A donor in a prolate valley

The masses along x, y and z are 1, 1 and 10. In effective atomic units H = ½p_x² + ½p_y² + 0.05p_z² − 1/r. Enclose E, the third level with L_z = m = 1 and odd parity under z → −z, in the 3D continuum.

Bounds are rounded outwards (lower ones down, upper ones up). Gaps and percentages come from the printed numbers.

Lowering every inverse mass to 0.1 leaves a Coulomb level with n = 5, so E ≥ −1/(2·0.1·5²) ≥ −0.20000.

To prove E ≥ ε, show that H − ε has at most two negative eigenvalues. For a share t of the kinetic energy, write H − ε = [t(p² + λ²)/2 − 1/r] + W. The bracket is diagonal in the Sturmians, which are Coulomb functions with the common exponent λ and ⟨1/r⟩ = 1. Its entries are tλn − 1, with n = radial nodes + ℓ + 1, so only the first few are negative. W is a sum of squares ‖Xψ‖². Projecting each Xψ on a few Sturmians can only lower it, and leaves a finite matrix (Bazley–Fox).

Take t = 0.1, λ = 1.3 and ε = −0.08451, so that W = 0.45(p_x² + p_y²) + 0.00001. Drop the last term, which is positive. Let c₁ to c₉ be ψ's coefficients on (nℓ) = 3d, 4d, 5d, 5g, 6d, 6g, 7d, 7g, 7i. The bracket is nonnegative on all others, and on these it gives
  −0.61c₁² − 0.48c₂² − 0.35c₃² − 0.35c₄² − 0.22c₅² − 0.22c₆² − 0.09c₇² − 0.09c₈² − 0.09c₉².
Projected on n ≤ 6, the term in p_x² + p_y² adds
  0.99743(c₁ + 0.39268c₂ − 0.041596c₃ + 0.52250c₄ − 0.081511c₅ + 0.19828c₆ − 0.040755c₇ + 0.077500c₈)²
  + 1.1254(c₂ + 0.44978c₃ − 0.030604c₄ − 0.20757c₅ + 0.50493c₆ − 0.10379c₇ + 0.19736c₈)²
  + 1.1252(c₃ − (√6/36)c₄ + (5√6/46)c₅ − (√15/138)c₆ − (13√6/138)c₇ + 0.43879c₈)²
  + 1.1646(c₄ + (6√10/215)c₆ − 0.097210c₈ + 0.66786c₉)²
  + 0.65404(c₅ − (√10/30)c₆ + (2/3)c₇ − (√55/30)c₈)²
  + 0.38093(c₆ + (√22/11)c₈ − (√770/154)c₉)²
  + 0.29250(c₇)²
  + 0.29250(c₈)²
  + 0.29250(c₉)².
The sum has the diagonal 0.387, 0.799, 1.00, 1.09, 0.569, 0.504, 0.567, 0.589, 0.734. Eliminating c₉ down to c₁ gives the pivots 0.734, 0.574, 0.460, 0.364, 0.185, 0.159, −0.197, −0.049, 7.76. With only two negative pivots, E ≥ −0.08451.

Now every square is projected on n ≤ N + 1 and ℓ ≤ max ℓ + 1. The upper bound is Rayleigh–Ritz's on n ≤ N, with its own λ, and both are checked in interval arithmetic.
N | max ℓ | functions | λ | t | lower | upper | gap/binding | seconds, given λ
5 | 4 | 4 | 1.3 | 0.097 | −0.082 | −0.033 | 0.90 | 0.04
7 | 6 | 9 | 1.3 | 0.085 | −0.073 | −0.043 | 0.55 | 0.05
9 | 8 | 16 | 1 | 0.099 | −0.0620 | −0.0492 | 0.23 | 0.05
12 | 11 | 30 | 1 | 0.099 | −0.0559 | −0.0534 | 0.046 | 0.05
16 | 12 | 54 | 1 | 0.099 | −0.05490 | −0.05430 | 0.011 | 0.07
22 | 14 | 98 | 1 | 0.099 | −0.054674 | −0.054504 | 0.0031 | 0.09
30 | 17 | 168 | 1 | 0.099 | −0.054615 | −0.054566 | 9.0e-4 | 0.1
42 | 21 | 310 | 1 | 0.099 | −0.0545962 | −0.0545923 | 7.1e-5 | 0.2
58 | 26 | 572 | 1 | 0.099 | −0.054594655 | −0.054594582 | 1.3e-6 | 0.7
The binding energy obeys 0.054594582 ≤ −E ≤ 0.054594655, and relative gaps use its lower end. The earlier lower bounds fall short of the best upper one by 266% (heaviest mass) and 55% (the worked projection).

At N = 42 and ε = −0.0545962, W = 0.4505(p_x² + p_y²) + 0.0005p_z² + 0.0050962. Without the term in p_x² + p_y², the bound is −0.21; without p_z², the bound is −0.05481.

Keeping only the lowest angular momenta, at N = 42 and the same λ, with t searched afresh:
max ℓ | its weight in ψ at N = 58 (uncertified) | lower | upper
2 | 0.4931 | none found | −0.0325
4 | 0.2723 | none found | −0.0428
6 | 0.1550 | −0.065 | −0.0492
8 | 0.0558 | −0.0577 | −0.0524
10 | 0.0170 | −0.05553 | −0.05379

The best Ritz function's moments (uncertified) are ⟨1/r⟩ ≈ 0.109, ⟨x² + y²⟩ ≈ 94.3, ⟨z²⟩ ≈ 57.1, ⟨p_x² + p_y²⟩ ≈ 0.0669 and ⟨p_z²⟩ ≈ 0.423.

Other levels, bounded the same way:
sector | level | lower | upper | level − E ≥ | ≤
m = 0, even in z | 1 | −0.922393 | −0.922383 | −0.867799 | −0.867788
m = 0, odd in z | 1 | −0.395371 | −0.395356 | −0.340777 | −0.340761
m = 1, even in z | 1 | −0.173774 | −0.173772 | −0.119180 | −0.119177
m = 1, odd in z | 1 | −0.117343 | −0.117339 | −0.062749 | −0.062744

Varying the mass along z:
mass along z | binding at least | at most
3 | 0.033122 | 0.033124
7 | 0.047381 | 0.047382
10 | 0.054594 | 0.054595
14 | 0.061980 | 0.061984